Extended Bose–Hubbard model on the honeycomb lattice with second neighbours at fixed chemical potential: moment bootstrap

Each site of the infinite honeycomb lattice with second neighbours (short bonds to first and long bonds to second neighbours) holds any number of bosons, n = b†b. A site has 3 short bonds and 6 long bonds.
H = −Σ_short (b_i†b_j + h.c.) − ¼ Σ_long (b_i†b_j + h.c.) + Σ_short n_i n_j + ¼ Σ_long n_i n_j + 8 Σ n_i(n_i − 1) − 18 Σ n_i.
Bound e, the lowest energy per site over all particle numbers.

Bounds and proved ranges are rounded outwards (lower ends down, upper ends up). Gaps come from the rounded bounds.

For a first lower bound, dropping (b_i − b_j)†(b_i − b_j) ≥ 0 and n_i n_j ≥ 0 from every bond leaves 8n(n − 1) − (45/2)n on each site. For n = 0, 1, 2, … this convex function starts 0, −45/2, −29, −39/2, 6, so e ≥ −29.

Trial states give the upper bounds −17.65 from a mean-field product with ⟨n⟩ = 1.36 and |⟨b⟩| = 0.95; −17.74 from a product of clusters of 4 sites.

The bootstrap works with the moments of a large periodic lattice's ground state, which stays a ground state when averaged over the space group, complex conjugation and the global phase. Let 1 be a neighbour of site 0 across a short bond and 2 be a neighbour across a long bond, and average over the choices. Then
e = −18⟨n⟩ + 8⟨b†²b²⟩ − 3⟨b₀†b₁⟩ − (3/2)⟨b₀†b₂⟩ + (3/2)⟨n₀n₁⟩ + ¾⟨n₀n₂⟩.
Minimizing this under constraints that the ground state obeys gives a lower bound. For any operators O, the matrix ⟨O†O′⟩ is positive (positivity), and ⟨[H, O]⟩ = 0 (stationarity). As no O can lower the energy, the matrix G(O, O′) = ½⟨O†[H, O′] + O′†[H, O]⟩ is positive too (stability). For example,
G(b, b) = 18⟨n⟩ − 16⟨b†²b²⟩ + 3⟨b₀†b₁⟩ + (3/2)⟨b₀†b₂⟩ − 3⟨n₀n₁⟩ − (3/2)⟨n₀n₂⟩
G(b†, b†) = −18 + (37/2)⟨n⟩ + 16⟨b†²b²⟩ − 3⟨b₀†b₁⟩ − (3/2)⟨b₀†b₂⟩ + 3⟨n₀n₁⟩ + (3/2)⟨n₀n₂⟩
G(n, n) = 3⟨b₀†b₁⟩ + (3/2)⟨b₀†b₂⟩
G(b², b²) = 20⟨b†²b²⟩ − 32⟨b†³b³⟩ + 6⟨b₀†²b₀b₁⟩ + 3⟨b₀†²b₀b₂⟩ − 6⟨b₀†²b₁†b₀²b₁⟩ − 3⟨b₀†²b₂†b₀²b₂⟩
G(b†b², b†b²) = 2⟨b†²b²⟩ − 30⟨b†³b³⟩ − 16⟨b†⁴b⁴⟩ + 6⟨b₀†²b₀b₁⟩ + 3⟨b₀†²b₀b₂⟩ − 3⟨b₀†²b₁†b₀²b₁⟩ − (3/2)⟨b₀†²b₂†b₀²b₂⟩ + 3⟨b₀†³b₀²b₁⟩ + (3/2)⟨b₀†³b₀²b₂⟩ − 3⟨b₀†³b₁†b₀³b₁⟩ − (3/2)⟨b₀†³b₂†b₀³b₂⟩
G(b†², b†²) = −40 + 130⟨n⟩ + 172⟨b†²b²⟩ + 32⟨b†³b³⟩ − 12⟨b₀†b₁⟩ − 6⟨b₀†b₂⟩ + 24⟨n₀n₁⟩ + 12⟨n₀n₂⟩ − 6⟨b₀†²b₀b₁⟩ − 3⟨b₀†²b₀b₂⟩ + 6⟨b₀†²b₁†b₀²b₁⟩ + 3⟨b₀†²b₂†b₀²b₂⟩
G(b, b†b²) = 2⟨b†²b²⟩ − 16⟨b†³b³⟩ + 3⟨b₀†²b₀b₁⟩ + (3/2)⟨b₀†²b₀b₂⟩ − 3⟨b₀†²b₁†b₀²b₁⟩ − (3/2)⟨b₀†²b₂†b₀²b₂⟩

The first rung is positivity for the operators 1, b₀², b₀³, and b, b† and n on site 0 and its 9 neighbours. Later rungs add stationarity and stability, which grow with the moments in use, and these groups of operators with their adjoints (not counting any that the first rung has):
hops (18 operators): b_i†b_j, n_j on bonds at site 0
cubics (92 operators): b_i, n_i b_i, n_i b_j, b_i†b_j² on the hops' bonds
pairs (37 operators): b_i², b_i b_j there
quartics (55 operators): b_i†²b_i², b_i†²b_i b_j, n_i n_j there
integers: ⟨O†(n₀ − m)(n₀ − m − 1)O′⟩ is positive, for m = 0…3 and O of degree 2 or less
Each dual certificate is checked in interval arithmetic. Its residual is controlled by a priori bounds ⟨b†ᵏbᵏ⟩ ≤ 2.5, 3.4, 3.4, 2.1, … for k = 1, 2, …, which follow from G(bᵏ, bᵏ) ≥ 0.

Each row keeps the earlier constraints. Where there was a choice, the first column shows the gap that each candidate would leave, and the best was taken. Gaps to −17.74 are relative to the size of the best trial state's hopping energy, which is 4.11.
gap if added | added | moments | largest matrix | e ≥ | gap | seconds (other candidates excluded)
– | first rung | 15 | 11 | −22.69 | 120% | 0.03
– | stationarity and stability | 68 | 11 | −22.69 | 120% | 0.05
hops 27%, cubics 34%, pairs 120%, quartics 81%, integers 77% | hops | 452 | 29 | −18.84 | 27% | 0.6
cubics 20%, pairs 22%, quartics 12%, integers 27% | quartics | 1034 | 84 | −18.25 | 12% | 4
cubics 12%, pairs 12%, integers 12% | integers | 1034 | 84 | −18.22 | 12% | 4
cubics 11%, pairs 12% | cubics | 3357 | 84 | −18.19 | 11% | 65
– | pairs | 3361 | 84 | −18.19 | 11% | 66
The last rung has 97 stationarity equations. Its gap is 22% without stability, 15% without hops, 13% without quartics, 12% without integers, 12% without cubics and still 11% without pairs or without stationarity.

Some optimal moments of the first and last rungs follow. They are uncertified, and quantities at an optimum use their unrounded values. Extremizing a moment on the last rung, with the energy held below the best trial state's, proves a range for it. A dash marks a first-rung moment that isn't in e, or a range that wasn't calculated.
moment | first rung | last rung | proved range
⟨n⟩ | 1.49 | 1.38 | 1.21 to 1.50
⟨b†²b²⟩ | 0.73 | 0.86 | 0.50 to 1.12
⟨b₀†b₁⟩ | 1.49 | 1.00 | 0.71 to 1.12
⟨b₀†b₂⟩ | 1.488 | 0.932 | –
⟨n₀n₁⟩ | 2.214 | 1.830 | –
⟨b†³b³⟩ | – | 0.125 | –
At the last optimum, G(b, b†b²)² ≤ G(b, b) G(b†b², b†b²) reads 0.718² ≤ 7.13 × 1.67. The density is strictly between 1 and 2, which excludes a Mott insulator of integer filling. In all, −18.19 ≤ e ≤ −17.74. Fitted to the last rung's moments, the operator A ≈ b₀ + 1.63n₀b₀ − 0.66 Σ_short b_j + 0.017 Σ_long b_j + 0.14n₀ Σ_short b_j + 0.017n₀ Σ_long b_j − 0.59 Σ_short n_j b_j + 0.063 Σ_long n_j b_j has ⟨A†A⟩ = 0.0066 before rounding, against 1.4 for its first term alone, so its square is a nearly tight constraint.

With stationarity, stability, hops, quartics and integers added, at other chemical potentials:
coefficient of Σ n | e ≥ | trial state's e | ⟨n⟩
−10 | −8.84 | −8.41 | 0.83 to 1.13
−14 | −13.15 | −12.71 | 0.98 to 1.33
−22 | −24.18 | −23.63 | 1.36 to 1.76
−26 | −31.00 | −30.37 | 1.57 to 1.96